Order of two Bloch levels at X in a tetragonal lattice with space group P4̄2c

A particle in the infinite continuum has H = −∇² + V, with

V = 0.4 C₁ + 0.8 C₂ + C₃ − 0.5 C₄
C₁ = cos x + cos y
C₂ = cos x sin z − cos y sin z
C₃ = cos x cos y
C₄ = sin 2x sin y cos z − sin x sin 2y cos z

The coordinates are the phases bᵢ·r of the cell's reciprocal basis, so ∇² = ∂x² + ∂y² + 0.75∂z², with energies in units of ħ²b₁²/2m. Reciprocal vectors G = (h, j, l) have integer entries, and |G|² = h² + j² + 0.75l².

At Bloch vector k = (1/2, 0, 0), sector A is even under (x, y, z) → (−x, −y, z) and (−x, y, −z + π). Sector B is odd under (−x, −y, z) and (−x, y, −z + π). Bound their lowest levels, E_A and E_B, and Δ = E_B − E_A.

Bounds are rounded outwards (lower ones down, upper ones up), and each term in a sum's upper bound is rounded up. Percentages and bounds on Δ come from the printed numbers.

Term by term V ≥ −(0.4×2 + 0.8×2 + 1×1 + 0.5×2) = −4.4, and subdividing the cell proves V ≥ v = −2.61.

Sector A has symmetrized waves of kinetic energy 0.25, 1, 1.25, …, of which eleven are needed.

function | kinetic energy t | mean square
f₁ = cos(x/2) | 0.25 | 1/2
f₂ = cos(x/2) sin z | 1 | 1/4
f₃ = cos(x/2) cos y | 1.25 | 1/4
f₄ = cos(x/2) cos y sin z | 2 | 1/8
f₅ = cos(3x/2) | 2.25 | 1/2
f₆ = cos(3x/2) sin z | 3 | 1/4
f₇ = cos(3x/2) cos y | 3.25 | 1/4
f₈ = sin(3x/2) sin y cos z | 4 | 1/8
f₉ = sin(x/2) sin 2y cos z | 5 | 1/8
f₁₀ = sin(3x/2) sin 2y cos z | 7 | 1/8
f₁₁ = sin(5x/2) sin y cos z | 8 | 1/8

C₁f₁ = (1/2) f₁ + f₃ + (1/2) f₅
C₂f₁ = (1/2) f₂ − f₄ + (1/2) f₆
C₃f₁ = (1/2) f₃ + (1/2) f₇
C₄f₁ = (1/2) f₈ − (1/2) f₉ − (1/2) f₁₀ + (1/2) f₁₁
Vf₁ = 0.2 f₁ + 0.4 f₂ + 0.9 f₃ − 0.8 f₄ + 0.2 f₅ + 0.4 f₆ + 0.5 f₇ − 0.25 f₈ + 0.25 f₉ + 0.25 f₁₀ − 0.25 f₁₁

So f₁ has energy θ = 0.25 + 0.2 = 0.45, and squared couplings (after normalization) w₂ = 0.4²/2 = 0.08, w₃ = 0.9²/2 = 0.405, w₄ = 0.8²/4 = 0.16, w₅ = 0.2² = 0.04, w₆ = 0.4²/2 = 0.08, w₇ = 0.5²/2 = 0.125, w₈ = 0.25²/4 = 0.015625, w₉ = 0.25²/4 = 0.015625, w₁₀ = 0.25²/4 = 0.015625 and w₁₁ = 0.25²/4 = 0.015625. W = V − v is nonnegative with mean 2.81 in f₁, so Cauchy–Schwarz gives W ≥ |Wf₁⟩⟨Wf₁|/⟨f₁, Wf₁⟩ (Aronszajn). This rank-one term lifts the lowest level of −∇² + v from −2.36 to at least E, for any E between that and the next level, −1.61, at which Σ w/(t + v − E) ≤ 2.81²/(E + 2.36) − 2.81. At E = −1.63 the left side is 0.08/0.02 + 0.405/0.27 + 0.16/1.02 + 0.04/1.27 + 0.08/2.02 + 0.125/2.27 + 0.015625/3.02 + 0.015625/4.02 + 0.015625/6.02 + 0.015625/7.02 ≤ 4.000 + 1.500 + 0.157 + 0.032 + 0.040 + 0.056 + 0.006 + 0.004 + 0.003 + 0.003 = 5.801 and the right is at least 8.006, so E_A ≥ −1.63. V averages 0.2 in f₃, so f₁ + u f₃ has energy (0.45 + 0.9 u + 0.725 u²)/(1 + 0.5 u²), and u = −0.69 gives E_A ≤ 0.15.

Sector B starts at t = 0.25, 1, 1.25, …, of which eleven are needed.

function | t | mean square
g₁ = sin(x/2) | 0.25 | 1/2
g₂ = sin(x/2) sin z | 1 | 1/4
g₃ = sin(x/2) cos y | 1.25 | 1/4
g₄ = sin(x/2) cos y sin z | 2 | 1/8
g₅ = sin(3x/2) | 2.25 | 1/2
g₆ = sin(3x/2) sin z | 3 | 1/4
g₇ = sin(3x/2) cos y | 3.25 | 1/4
g₈ = cos(3x/2) sin y cos z | 4 | 1/8
g₉ = cos(x/2) sin 2y cos z | 5 | 1/8
g₁₀ = cos(3x/2) sin 2y cos z | 7 | 1/8
g₁₁ = cos(5x/2) sin y cos z | 8 | 1/8

C₁g₁ = −(1/2) g₁ + g₃ + (1/2) g₅
C₂g₁ = −(1/2) g₂ − g₄ + (1/2) g₆
C₃g₁ = −(1/2) g₃ + (1/2) g₇
C₄g₁ = (1/2) g₈ − (1/2) g₉ + (1/2) g₁₀ − (1/2) g₁₁
Vg₁ = −0.2 g₁ − 0.4 g₂ − 0.1 g₃ − 0.8 g₄ + 0.2 g₅ + 0.4 g₆ + 0.5 g₇ − 0.25 g₈ + 0.25 g₉ − 0.25 g₁₀ + 0.25 g₁₁

Here θ = 0.25 − 0.2 = 0.05, and w₂ = 0.4²/2 = 0.08, w₃ = 0.1²/2 = 0.005, w₄ = 0.8²/4 = 0.16, w₅ = 0.2² = 0.04, w₆ = 0.4²/2 = 0.08, w₇ = 0.5²/2 = 0.125, w₈ = 0.25²/4 = 0.015625, w₉ = 0.25²/4 = 0.015625, w₁₀ = 0.25²/4 = 0.015625 and w₁₁ = 0.25²/4 = 0.015625. Now W has mean 2.41, and E = −1.63 lies between −2.36 and −1.61. The sum is 0.08/0.02 + 0.005/0.27 + 0.16/1.02 + 0.04/1.27 + 0.08/2.02 + 0.125/2.27 + 0.015625/3.02 + 0.015625/4.02 + 0.015625/6.02 + 0.015625/7.02 ≤ 4.000 + 0.019 + 0.157 + 0.032 + 0.040 + 0.056 + 0.006 + 0.004 + 0.003 + 0.003 = 4.320, against 2.41²/0.73 − 2.41 ≥ 5.546, so E_B ≥ −1.63. V averages −0.2 in g₂, so g₁ + u g₂ has energy (0.05 − 0.4 u + 0.4 u²)/(1 + 0.5 u²), and u = 0.47 gives E_B ≤ −0.04.

So far −1.78 ≤ Δ ≤ 1.59, which leaves the order open. Now let P project on a sector's n functions of least kinetic energy, listed above or not. Ritz's upper bound ignores the rest. Schur's lower bound keeps the couplings to them, but lowers V to −2.61 among them. Aronszajn's lowers W = V + 2.61 ≥ 0 to WP(PWP)⁻¹PW, and also bounds the second level, which Temple's inequality needs.

sector | n | Ritz (upper) | Schur | Aronszajn | Temple | (upper − best lower)/splitting | time
A | 1 | 0.45 | −1.72 | −1.63 | no bound | 5048% | 24 ms
A | 3 | −0.01 | −1.16 | −0.92 | no bound | 2208% | 15 ms
A | 7 | −0.23 | −0.51 | −0.44 | −0.87 | 510% | 27 ms
A | 16 | −0.337 | −0.364 | −0.362 | −0.440 | 61% | 48 ms
A | 37 | −0.3534 | −0.3556 | −0.3555 | −0.3690 | 5.1% | 41 ms
A | 85 | −0.355118 | −0.355159 | −0.355158 | −0.355657 | 0.097% | 0.1 s
A | 190 | −0.35515385 | −0.35515400 | −0.35515400 | −0.35515708 | 0.00036% | 0.4 s
B | 1 | 0.05 | −1.67 | −1.63 | no bound | 4077% | 25 ms
B | 3 | −0.08 | −1.04 | −0.87 | no bound | 1917% | 27 ms
B | 7 | −0.28 | −0.56 | −0.50 | −1.01 | 534% | 30 ms
B | 16 | −0.377 | −0.406 | −0.404 | −0.532 | 66% | 43 ms
B | 37 | −0.3951 | −0.3967 | −0.3966 | −0.4112 | 3.6% | 55 ms
B | 85 | −0.396326 | −0.396367 | −0.396366 | −0.397075 | 0.097% | 0.1 s
B | 190 | −0.39636117 | −0.39636129 | −0.39636129 | −0.39636497 | 0.00029% | 0.4 s

Hence −0.04120744 ≤ Δ ≤ −0.04120717, and B is lower. Among all the levels at this k (uncertified), E_A is band 2 and E_B is band 1.

First-order perturbation theory gives Δ = −0.4. Second order gives 0.45 − 0.08/0.75 − 0.405/1 − 0.16/1.75 − 0.04/2 − 0.08/2.75 − 0.125/3 − 0.015625/3.75 − 0.015625/4.75 − 0.015625/6.75 − 0.015625/7.75 ≈ −0.256 for A, which is provably too high, by about 241% of |Δ|. For B it gives 0.05 − 0.08/0.75 − 0.005/1 − 0.16/1.75 − 0.04/2 − 0.08/2.75 − 0.125/3 − 0.015625/3.75 − 0.015625/4.75 − 0.015625/6.75 − 0.015625/7.75 ≈ −0.256, which is provably too high, by about 341% of |Δ|.

Against E_B ≈ −0.396, at n = 7 the Ritz value, −0.284, is 0.112 too high and the Schur bound, −0.558, is 0.162 too low. The omitted part of the state has mean kinetic energy 3.9 and mean potential −0.6 (uncertified), where the bound assumes −2.61. Giving every omitted function the least of their kinetic energies, 3.25, makes the Schur bound −0.648, which multiplies its error by 1.6. Using the floor −4.4 instead makes the Schur bound −1.445, which multiplies its error by 6.5.